The saturation field of the Kondo lattice model on the honeycomb lattice

Spin-½ electrons move on an infinite two-dimensional lattice with sites A and B in each cell. Each site i also has a localized spin ½, labelled i′. Each cell's bonds, with the far end's cell offset in brackets, are A–B, B–A(1,0), B–A(0,1). Each site has three bonds.

  H = −Σ_bonds t T_ij + Σ_sites J_K S_i·S_i′,

with T_ij = Σ_σ (c†_iσ c_jσ + h.c.) and S_i the spin at i. Here t = 1 and J_K = −2. There is n = 1 electron per site. A field adds −ω times the total Sᶻ. What is the least ω = ω_c at which the state with all spins up is a ground state?

Bounds are rounded outwards (lower ones down, upper ones up), and Lanczos's values of Δ up. Percentages come from the printed bounds.

A lower bound on ω_c. The polarized state cannot hop, and is an eigenstate of H with energy −0.5 per site. If one flipped spin changes H by Δ, a dilute gas of them wins for ω < −Δ. Apply S⁻_A − S⁻_B, summed over the cells R with phase exp(ik·R) at k = (0, 0). Lanczos's recursion from this state has the diagonal elements 1, 1, 1, 1, 1 and squared couplings 13, 96/13, 164/13, 260/41. Two vectors give Δ = 1 − √(0 + 13) ≤ −2.6055, and further ones −3.5149, −4.1869 and −4.4174.
A larger basis has every configuration, up to translation, that H reaches in a few steps from a flip within one site. With 130 of them, the lowest Δ is about −4.714 at k = (0, 0), −4.332 at (0, π/2), −3.299 at (0, π), −4.207 at (π/3, −π/3), −2.852 at (2π/3, −2π/3), −4.045 at (2π/3, 2π/3) and −3.610 at (π, π/2). At k = (0, 0) the proved bounds are:
steps | configurations | ω_c is at least
1 | 10 | 2.6055
2 | 22 | 3.5400
3 | 40 | 4.1869
4 | 64 | 4.4433
6 | 130 | 4.7135
9 | 274 | 4.8624
12 | 472 | 4.9169
The flip can also fall apart. A hole at k = (0, 0) changes H by at most −2.5000, and a distant down electron at k = (0, 0) by at most −2.5000, so ω_c ≥ 5, which is better.

An upper bound. Spread the terms of one cell of H − ωSᶻ over equivalent places in a cluster operator h. The whole is then a positive sum of symmetric copies of h, so if all spins up is lowest in each, it is an exact ground state. The table has the least ω for which this was proved, with each type of term's total shared equally and with the shares optimized. All sites are equivalent. Sites are named by position, so B10 is site B of cell (1,0).
row | sites | bonds | equal weights | optimized | excess over 5 | seconds
(a) | A00 B00 | 1 | 5.083 | 5.083 | 1.7% | <0.1
(b) | A00 B00 A01 | 2 | 5.423 | 5.056 | 1.1% | 0.2
(c) | A00 B00 A01 A10 | 3 | 5.977 | 5.043 | 0.86% | 0.6

Row (a), with sites numbered from 1 as listed, has bonds 12. At ω = 5.09, take
  h = −3 T_12 − 4(S_1·S_1′ + S_2·S_2′)/2 − 10.18(Sᶻ_1 + Sᶻ_2)/2 − 10.18(Sᶻ_1′ + Sᶻ_2′)/2.
All spins up has −11.18. With Sᶻ lower by ½, 1, 3/2, … the lowest levels exceed that by about 0.05, 0.007, 5.14, 4.99, 10.23, 10.19, 15.32, 20.36. So ω_c ≤ 5.09. The table's 5.083 has a separate certificate, not shown, with less rounded coefficients.

Row (b) has bonds 12 23. At ω = 5.06, take
  h = −3(T_12 + T_23)/2 − 2.072(S_1·S_1′ + S_3·S_3′)/2 − 1.928 S_2·S_2′ − 5.011(Sᶻ_1 + Sᶻ_3)/2 − 5.109 Sᶻ_2 − 5.282(Sᶻ_1′ + Sᶻ_3′)/2 − 4.838 Sᶻ_2′.
All spins up has −11.12. The levels exceed that by about 0.02, 0.003, 1.46, 2.54, 4.01, 5.07, 6.61, 7.61, 11.68, 12.69, 16.52, 20.24. So ω_c ≤ 5.06. The table's 5.056 has a separate certificate.

Row (c) is best, and equal weights reach only 5.083. Result: 5 ≤ ω_c ≤ 5.043. So no larger complex can lie more than 0.043 per flip below the best of the trial states. The upper bound comes from row (c), by a separate certificate that is not shown.